Two electrons in a plane and a fixed charge of 1.2: a lower bound from the local energy, built term by term

Electrons 1 and 2 move in the xy plane around a fixed nucleus of charge 1.2. Their distances from it are a and b, and from each other u, and ∇ acts on the coordinates of both. E is the ground-state energy. In atomic units
  H = −∇²/2 + V, with V = −6/(5a) − 6/(5b) + 1/u.
A large variational calculation gives E ≈ −3.53309 (computed), and the continuum starts at −2.88. The task is to prove a lower bound without a basis set.

Use Hylleraas's coordinates s = a + b, t = a − b and u. Let p = ab, and let c = (a² + b² − u²)/(2ab) be the cosine of the angle at the nucleus. So V = 1/u − 6s/(5p), and the configurations are |t| ≤ u ≤ s. The lowest state is unique and has no nodes, so it is a function of s, t and u that is even in t. With Δ = ∇²,
  |∇s|² = 2, |∇t|² = 2, |∇u|² = 2, ∇s·∇t = 0, ∇s·∇u = s(1 − c)/u, ∇t·∇u = t(1 + c)/u, Δs = s/p, Δt = −t/p, Δu = 2/u.

The local energy of φ = exp(−S) is
  W = Hφ/φ = V + ΔS/2 − |∇S|²/2.
For any state ψ of this form, integration by parts gives ⟨ψ|H − W|ψ⟩ = ∫|∇ψ − ψ∇φ/φ|²/2 ≥ 0, so E ≥ inf W (Barta's inequality). Here S must be finite inside the region. It may have cusps, but no kink across a surface, which would add a delta function to W. W is concave in the coefficients of S, so optimizing them is a convex problem with one constraint for each configuration, and only a few constraints are active. Adding a multiple of f to S changes W at the rate Δf/2 − ∇S·∇f. It can raise the best bound by at most its coefficient times the sum of these rates, weighted by the active constraints' Lagrange multipliers. Limits are for ε → 0⁺. Where W diverges, the constraint is that its leading coefficient is not negative, and the rates are those of that coefficient. The rates use the printed coefficients. Multipliers and optimized values are only computed. The multipliers add up to 1, apart from those where W diverges, and negligible ones are left out. “Proved” means that W ≥ the bound, with its denominators cleared, was verified rigorously for all configurations by Bernstein subdivision. Proved bounds are rounded down, and the gaps and their percentages come from the bounds and E as printed.

Start with S = αs + βu, for which
  W = (β + 1)/u − α² − β² − αβs(1 − c)/u + (5α − 12)s/(10p).
With β = 0 and α = 2.4, E ≥ −5.8 is proved, which leaves a gap of 2.3 to the computed E.
At the optimum, the active constraints are:
  (1) s = 2/ε, t = 1/ε, u = 1/ε (both far away, in line on the same side of the nucleus): W → −α² − β², multiplier 1
  (2) s = 1 + ε, t = 1, u = 1 (electron 2 at the nucleus, in line on the same side of the nucleus): εW → α − 2.4, multiplier 4.8

Each new term comes from a scan of simple ones, with constants sized from the variational wave function. Every candidate in turn is added, with all the coefficients roughly optimized, and one is picked by how much of the gap it closes, with a penalty for a long Δf. The other candidates shown are sampled afterwards, favouring those that gain, but leaving out any that beat it or nearly tie. Pairs of the candidates shown are tried too, though some may be skipped. A pair is kept only if it looks clearly better than those tried that include the term picked and have no tiny coefficient. The search also tries dropping a term that it added earlier, or changing any constant in it. These tries are reported only when they are adopted.

Round 1. About 90 candidates are tried for a term γf, including these:
  f = t⁴/s³, Δf = 24t²/s³ + 24t⁴/s⁵ − 7t⁴/(s³p).
  f = ln(1 + s − u), Δf = −2/(u(1 + s − u)) + s/(p(1 + s − u)) − 4/(1 + s − u)² + 2s(1 − c)/(u(1 + s − u)²).
  f = t²u/(3 + s)³, Δf = 2t²(3 + 2c)/(u(3 + s)³) + 4u/(3 + s)³ − 2t²u/(p(3 + s)³) + 6st²(c − 1)/(u(3 + s)⁴) − 3st²u/(p(3 + s)⁴) + 24t²u/(3 + s)⁵.
  f = ln(2 + a) + ln(2 + b), Δf = 1/(a(2 + a)) − 1/(2 + a)² + 1/(b(2 + b)) − 1/(2 + b)².
With all the coefficients optimized again:
  f | rates at (1), (2) | weighted sum | best γ | bound
  t⁴/s³ | 0.9, −7 | −33 | −0.028 | −5.34
  ln(1 + s − u) | 0, 1 | 4.8 | no gain (meaning under about 1% of what is left to gain)
  t²u/(3 + s)³ | 0, −0.043 | −0.21 | no gain
  ln(2 + a) + ln(2 + b) | 0, 0.5 | 2.4 | 3.9 | −4.53
Keep ln(2 + a) + ln(2 + b), so that S = αs + βu + γ(ln(2 + a) + ln(2 + b)).
With γ = 4, β = −0.07 and α = 0.5, E ≥ −4.54 is proved, which leaves a gap of 1.0.
At the optimum, the active constraints are:
  (1) s = 1.28, t = 1.05, u = 1.05 (in line on the same side of the nucleus): multiplier 0.64
  (2) s = 0.83, t = 0.39, u = 0.83 (in line on opposite sides of the nucleus): multiplier 0.36
Constraint (1) lies on u = t, where
  W = (β + 1)/t + γ/((2 + 0.5s + 0.5t)(s + t)) − γ/(2(2 + 0.5s + 0.5t)²) + 2γ/((4 + s − t)(s − t)) − 2γ/(4 + s − t)² + 2(5α − 12)s/(5(s² − t²)) − (α + 0.5γ/(2 + 0.5s + 0.5t) + γ/(4 + s − t))² − (β + 0.5γ/(2 + 0.5s + 0.5t) − γ/(4 + s − t))².

Round 2. About 90 candidates are tried for a term δf, including these:
  f = st²/(3 + s² + t²), Δf = 4s/(3 + s² + t²) − st²/(p(3 + s² + t²)) − 32st²/(3 + s² + t²)² − 2s³t²/(p(3 + s² + t²)²) + 2st⁴/(p(3 + s² + t²)²) + 16s³t²/(3 + s² + t²)³ + 16st⁴/(3 + s² + t²)³.
  f = u²/(3 + s)³, Δf = 8/(3 + s)³ − 12s(1 − c)/(3 + s)⁴ − 3su²/(p(3 + s)⁴) + 24u²/(3 + s)⁵.
  f = u²/(1 + s)³, Δf = 8/(1 + s)³ − 12s(1 − c)/(1 + s)⁴ − 3su²/(p(1 + s)⁴) + 24u²/(1 + s)⁵.
  f = t²/u, Δf = −2t²(1 + 2c)/u³ + 4/u − 2t²/(up).
With all the coefficients optimized again:
  f | rates at (1), (2) | weighted sum | best δ | bound
  st²/(3 + s² + t²) | −1.2, 0.091 | −0.74 | −0.58 | −4.29
  u²/(3 + s)³ | 0.075, −0.078 | 0.020 | 9.4 | −4.39
  u²/(1 + s)³ | 0.61, −0.77 | 0.11 | 0.43 | −4.50
  t²/u | −8.0, 2.5 | −4.2 | −0.15 | −4.11
Keep t²/u, so that S = αs + βu + γ(ln(2 + a) + ln(2 + b)) + δt²/u.
With δ = −0.15, γ = 1.5, β = −0.26 and α = 1.47, E ≥ −4.12 is proved, which leaves a gap of 0.59.
At the optimum, the active constraints are:
  (1) s = 1.28, t = 0.88, u = 1.04 (73° apart as seen from the nucleus): multiplier 0.33
  (2) s = 2.71, t = 2.23, u = 2.23 (in line on the same side of the nucleus): multiplier 0.34
  (3) s = 0.41, t = 0.21, u = 0.41 (in line on opposite sides of the nucleus): multiplier 0.33

Round 3. About 90 candidates are tried for a term ηf, including these:
  f = u³/(0.5 + s)³, Δf = 18u/(0.5 + s)³ − 18su(1 − c)/(0.5 + s)⁴ − 3su³/(p(0.5 + s)⁴) + 24u³/(0.5 + s)⁵.
  f = t²/(5 + s + u), Δf = 4/(5 + s + u) − 2t²/(p(5 + s + u)) − 2t²(3 + 2c)/(u(5 + s + u)²) − st²/(p(5 + s + u)²) + 4st²(1 − c)/(u(5 + s + u)³) + 8t²/(5 + s + u)³.
  f = ln(5 + s + u), Δf = 2/(u(5 + s + u)) + s/(p(5 + s + u)) − 4/(5 + s + u)² − 2s(1 − c)/(u(5 + s + u)²).
  f = u/(0.5 + s), Δf = 2/(u(0.5 + s)) − 2s(1 − c)/(u(0.5 + s)²) − su/(p(0.5 + s)²) + 4u/(0.5 + s)³.
  f = ln(1 + u), Δf = 2/(u(1 + u)) − 2/(1 + u)².
  f = u³/(1 + s)³, Δf = 18u/(1 + s)³ − 18su(1 − c)/(1 + s)⁴ − 3su³/(p(1 + s)⁴) + 24u³/(1 + s)⁵.
With all the coefficients optimized again:
  f | rates at (1), (2), (3) | weighted sum | best η | bound
  u³/(0.5 + s)³ | 1.3, 2.0, −1.6 | 0.58 | 0.070 | −4.10
  t²/(5 + s + u) | −0.015, −0.19, 0.13 | −0.027 | no gain
  ln(5 + s + u) | −0.21, −0.026, 0.11 | −0.042 | −1.3 | −4.08
  u/(0.5 + s) | 0.34, 0.99, −4.3 | −0.97 | −0.020 | −4.10
  ln(1 + u) | −0.31, 0.40, −1.5 | −0.46 | −0.67 | −4.02
  u³/(1 + s)³ | 0.52, 1.2, −0.14 | 0.53 | 0.28 | −4.00
Keep u³/(1 + s)³, so that S = αs + βu + γ(ln(2 + a) + ln(2 + b)) + δt²/u + ηu³/(1 + s)³.
With η = 0.3, δ = −0.15, γ = 2, β = −0.4 and α = 1.26, E ≥ −4.01 is proved, which leaves a gap of 0.48.
At the optimum, the active constraints are:
  (1) s = 0.67, t = 0.44, u = 0.67 (in line on opposite sides of the nucleus): multiplier 0.372
  (2) s = 0.86, t = 0.49, u = 0.66 (77° apart as seen from the nucleus): multiplier 0.26
  (3) s = 1/ε + 0.47, t = 1/ε, u = 1/ε (electron 1 far away, in line on the same side of the nucleus): multiplier 0.25
  (4) s = 1.86, t = 1.33, u = 1.33 (in line on the same side of the nucleus): multiplier 0.11
  (5) s = 0.13, t = 0, u = 0.13 (in line on opposite sides of the nucleus): multiplier 0.008
Constraint (3) lies on s = 1/ε + ℓ, t = 1/ε, u = 1/ε for some ℓ, where
  W → (5α − 10δ − 12)/(5ℓ) + γ/(ℓ(2 + 0.5ℓ)) − γ/(2(2 + 0.5ℓ)²) − (α + 0.5γ/(2 + 0.5ℓ))² − (β + δ − 0.5γ/(2 + 0.5ℓ))².

Round 4. About 90 candidates are tried for a term ζf, including these:
  f = st²/(1 + s² + t²), Δf = 4s/(1 + s² + t²) − st²/(p(1 + s² + t²)) − 32st²/(1 + s² + t²)² − 2s³t²/(p(1 + s² + t²)²) + 2st⁴/(p(1 + s² + t²)²) + 16s³t²/(1 + s² + t²)³ + 16st⁴/(1 + s² + t²)³.
  f = u²/(0.5 + s²), Δf = 8/(0.5 + s²) − 8s²(1 − c)/(0.5 + s²)² − 4u²/(0.5 + s²)² − 2s²u²/(p(0.5 + s²)²) + 16s²u²/(0.5 + s²)³.
  f = u²/(5 + s²), Δf = 8/(5 + s²) − 8s²(1 − c)/(5 + s²)² − 4u²/(5 + s²)² − 2s²u²/(p(5 + s²)²) + 16s²u²/(5 + s²)³.
  f = ln(0.2 + a²) + ln(0.2 + b²), Δf = 4/(0.2 + a²) − 4a²/(0.2 + a²)² + 4/(0.2 + b²) − 4b²/(0.2 + b²)².
  f = u³/s², Δf = 6u(1 + 2c)/s² + 12u³/s⁴ − 2u³/(s²p).
  f = ln(3 + u), Δf = 2/(u(3 + u)) − 2/(3 + u)².
  f = a²/(0.5 + a) + b²/(0.5 + b), Δf = 4/(0.5 + a) − 5a/(0.5 + a)² + 2a²/(0.5 + a)³ + 4/(0.5 + b) − 5b/(0.5 + b)² + 2b²/(0.5 + b)³.
With all the coefficients optimized again:
  f | rates at (1), (2), (3), (4), (5) | weighted sum | best ζ | bound
  st²/(1 + s² + t²) | −0.63, −0.20, −0.066, −0.30, 0.26 | −0.33 | −0.21 | −3.96
  u²/(0.5 + s²) | −5.1, 1.3, 0, 3.2, 5.1 | −1.2 | −0.030 | −3.98
  u²/(5 + s²) | −0.34, 0.32, 0, 1.1, 0.60 | 0.083 | no gain
  ln(0.2 + a²) + ln(0.2 + b²) | 4.6, 1.4, 1.2, −1.1, 17 | 2.4 | 0.034 | −3.97
  u³/s² | −9.7, 5.1, 8.6, 7.9, −11 | 0.65 | no gain
  ln(3 + u) | −0.67, −0.022, 0, 0.42, 1.2 | −0.20 | −1.2 | −3.95
  a²/(0.5 + a) + b²/(0.5 + b) | 1.5, 0.46, −0.39, −0.75, 5.3 | 0.54 | 0.15 | −3.97
Keep ln(3 + u), so that S = αs + βu + γ(ln(2 + a) + ln(2 + b)) + δt²/u + ηu³/(1 + s)³ + ζ ln(3 + u).
With ζ = −1, η = 0.3, δ = −0.14, γ = 2, β = −0.14 and α = 1.28, E ≥ −3.97 is proved, which leaves a gap of 0.44.
At the optimum, the active constraints are:
  (1) s = 1.14, t = 0.69, u = 0.8 (53° apart as seen from the nucleus): multiplier 0.667
  (2) s = 1.56, t = 1.31, u = 1.56 (in line on opposite sides of the nucleus): multiplier 0.33
  (3) s = 0.01, t = 0, u = 0.01 (in line on opposite sides of the nucleus): multiplier 0.003
Constraint (3) lies on s = u, t = 0, where
  W = (10α + 5β + 10δ − 19)/(5u) + 9ηu/(1 + u)³ − 24ηu²/(1 + u)⁴ + 12ηu³/(1 + u)⁵ + 2γ/(u(2 + 0.5u)) − γ/(2 + 0.5u)² + ζ/(u(3 + u)) − ζ/(3 + u)² − (α + β + 3ηu²/(1 + u)³ − 3ηu³/(1 + u)⁴ + γ/(2 + 0.5u) + ζ/(3 + u))².

Round 5. About 80 candidates are tried for a term κf, including these:
  f = t²u/(0.5 + s)³, Δf = 2t²(3 + 2c)/(u(0.5 + s)³) + 4u/(0.5 + s)³ − 2t²u/(p(0.5 + s)³) + 6st²(c − 1)/(u(0.5 + s)⁴) − 3st²u/(p(0.5 + s)⁴) + 24t²u/(0.5 + s)⁵.
  f = u²/s, Δf = 4(1 + c)/s + 4u²/s³ − u²/(sp).
  f = u/(1 + s), Δf = 2/(u(1 + s)) − 2s(1 − c)/(u(1 + s)²) − su/(p(1 + s)²) + 4u/(1 + s)³.
  f = ln(0.5 + s²), Δf = 4/(0.5 + s²) + 2s²/(p(0.5 + s²)) − 8s²/(0.5 + s²)².
  f = s²/(0.5 + s), Δf = 4/(0.5 + s) + 2s²/(p(0.5 + s)) − 8s/(0.5 + s)² − s³/(p(0.5 + s)²) + 4s²/(0.5 + s)³.
  f = st²/(1 + s² + t²).
One more from the sample is left out, because its weighted sum of rates is unreliable.
With all the coefficients optimized again:
  f | rates at (1), (2), (3) | weighted sum | best κ | bound
  t²u/(0.5 + s)³ | 1.2, −1.6, 0.15 | 0.27 | 0.065 | −3.94
  u²/s | 4.0, −6.7, −3.6 | 0.45 | 0.048 | −3.93
  u/(1 + s) | 0.74, −1.5, 92 | 0.27 | 0.14 | −3.93
  ln(0.5 + s²) | −2.0, 0.28, 12 | −1.2 | −0.052 | −3.93
  s²/(0.5 + s) | −0.97, 0.70, 11 | −0.38 | −0.063 | −3.94
  st²/(1 + s² + t²) | −0.26, −1.8, 0.020 | −0.77 | −0.21 | −3.82
Keep st²/(1 + s² + t²), so that S = αs + βu + γ(ln(2 + a) + ln(2 + b)) + δt²/u + ηu³/(1 + s)³ + ζ ln(3 + u) + κst²/(1 + s² + t²).
With κ = −0.21, ζ = −1.3, η = 0.3, δ = −0.1, γ = 2, β = −0.02 and α = 1.231, E ≥ −3.83 is proved, which leaves a gap of 0.30.

In all, S = 1.231s − 0.02u + 2(ln(2 + a) + ln(2 + b)) − 0.1t²/u + 0.3u³/(1 + s)³ − 1.3 ln(3 + u) − 0.21st²/(1 + s² + t²)
gives E ≥ −3.83. The gap is 13% of the first one, and 45% of the binding energy. Optimized, all the terms give −3.82, and leaving out one that was added earlier would give:
  without ln(2 + a) + ln(2 + b): −4.55
  without t²/u: −4.11
  without u³/(1 + s)³: −3.94
  without ln(3 + u): −3.96